Quantum energy of scalar vibrations on the square lattice with third neighbours at T = 1/4

The infinite square lattice with third neighbours has a site at each integer (r₁,r₂). Bonds join sites that differ by (1,0), (0,1), (2,0) or (0,2). Each site has one displacement u, with mass 1. Bonds have energy ½κ(u − u′)², with κ = 1 on every bond. With ħ and Boltzmann's constant 1, bound W, the excess of the quantum over the classical mean energy per mode.

Bounds are rounded outwards (lower ones down, upper ones up), and the gaps between them come from the printed numbers.

W is the mean of g = T(y coth y − 1), y = 2√x, over the eigenvalues x = ω² of D, the matrix of force constants. As a sum of 2Tx/(x + ν²) over Matsubara frequencies ν, g(x) has derivatives of alternating sign. The largest absolute row sum of D is 16, so x ≤ 16.

Summing the squares in a row of Dᵏ gives the diagonal of D²ᵏ.
D²: 8² + 8×1² = 72; D⁴: 72² + 4×15² + 4×14² + 20×2² + 4×1² = 6952; D⁶: 692² + 4×189² + 4×165² + 4×44² + 4×42² + 8×39² + 4×36² + 4×21² + 16×6² + 20×3² + 4×1² = 765324.

For k = 0, 1, …, the moments mₖ = ⟨xᵏ⟩ begin 1, 8, 72, 692, 6952, 72088, 765324, 8274036. The means of (16 − x)xᵏ begin 8, 56, 460, 4120, 39144, 388084.

A Gauss, Radau or Lobatto rule replaces the spectrum by a few weighted nodes with the same moments up to order K, fixing none, one or both ends of x's range as nodes. The others are the roots of a polynomial that is orthogonal under the weight which vanishes at those ends. The rule integrates a Hermite interpolant of g, whose remainder has one sign, so rules with a node at 0 give lower bounds and the others upper bounds.
K = 1: Lobatto gives (1/2) g(0) + (1/2) g(16), so W ≥ 0.875.
   Gauss gives g(8), so W ≤ 1.165.
K = 2: Radau gives (1/9) g(0) + (8/9) g(9), so W ≥ 1.111.
   Radau gives (8/9) g(7) + (1/9) g(16) ≈ 0.9537 + 0.1944, so W ≤ 1.149.
K = 3: Lobatto gives (17/230) g(0) + 0.8756 g(115/14) + (11/218) g(16) ≈ 0 + 1.036 + 0.088, so W ≥ 1.124.
   Gauss, from the roots of 2x² − 29x + 88, gives 0.3718 g((29 − √137)/4) + 0.6282 g((29 + √137)/4) ≈ 0.294 + 0.845, so W ≤ 1.139.
K = 4: Radau, from the roots of 22x² − 362x + 1355, gives (43/1355) g(0) + 0.4773 g(5.758) + 0.490980 g(10.6965) ≈ 0 + 0.4534 + 0.6801, so W ≥ 1.1335.
   Radau, from the roots of 34x² − 450x + 1195, gives 0.2824 g(3.677) + 0.70168 g(9.5581) + (43/2699) g(16) ≈ 0.20041 + 0.90925 + 0.02788, so W ≤ 1.1376.
K = 5: Lobatto, from the roots of 1195x² − 18554x + 64490, gives 0.025775 g(0) + 0.40684 g(5.2531) + 0.56146 g(10.273) + 0.0059249 g(16) ≈ 0 + 0.3646 + 0.7594 + 0.0104, so W ≥ 1.1344.
   Gauss, from the roots of 43x³ − 866x² + 4946x − 6972, gives 0.1101 g(2.103) + 0.50731 g(6.9592) + 0.38259 g(11.077) ≈ 0.0528 + 0.5424 + 0.5410, so W ≤ 1.1362.
K = 6: Radau, from the roots of 581x³ − 13436x² + 95376x − 201059, gives 0.0168657 g(0) + 0.204330 g(3.84218) + 0.475823 g(7.94020) + 0.302981 g(11.3433) ≈ 0 + 0.14933 + 0.55146 + 0.43447, so W ≥ 1.13526.
   Radau, from the roots of 6649x³ − 125864x² + 658328x − 795351, gives 0.0841105 g(1.72546) + 0.4660336 g(6.440955) + 0.4477147 g(10.76335) + 0.002141 g(16) ≈ 0.034795 + 0.474912 + 0.622495 + 0.003747, so W ≤ 1.13595.

Gaps are relative to the last row's midpoint, W ≈ 1.14, and some odd K are skipped.
K | W ≥ | W ≤ | gap/W
6 | 1.13526 | 1.13595 | 0.061%
7 | 1.13540 | 1.13571 | 0.027%
8 | 1.13555 | 1.13568 | 0.011%
10 | 1.135601 | 1.135622 | 0.0018%
12 | 1.1356089 | 1.1356126 | 0.00032%
14 | 1.13561028 | 1.13561093 | 5.7×10⁻⁵%
These rules and 20 exact moments took 0.08 s. The Wigner–Kirkwood series begins 8/3 − 32/5 + 22144/945 − 444928/4725 ≈ −74.47, with growing terms. Over a range of T, K = 8 gives:
T | W ≥ | W ≤
1 | 0.584990 | 0.584991
1/2 | 0.903432 | 0.903433
1/4 | 1.13555 | 1.13568
1/8 | 1.25895 | 1.25977
1/16 | 1.3208 | 1.3223

The derivatives of √x and ln x alternate too, so the K = 14 rules put the zero-point energy per mode at 1.38394 ≤ ⟨ω⟩/2 ≤ 1.38438. For the classical free energy T⟨ln(ω/T)⟩ they give only the upper bound 0.5934, since the lower rule has a node at ω = 0.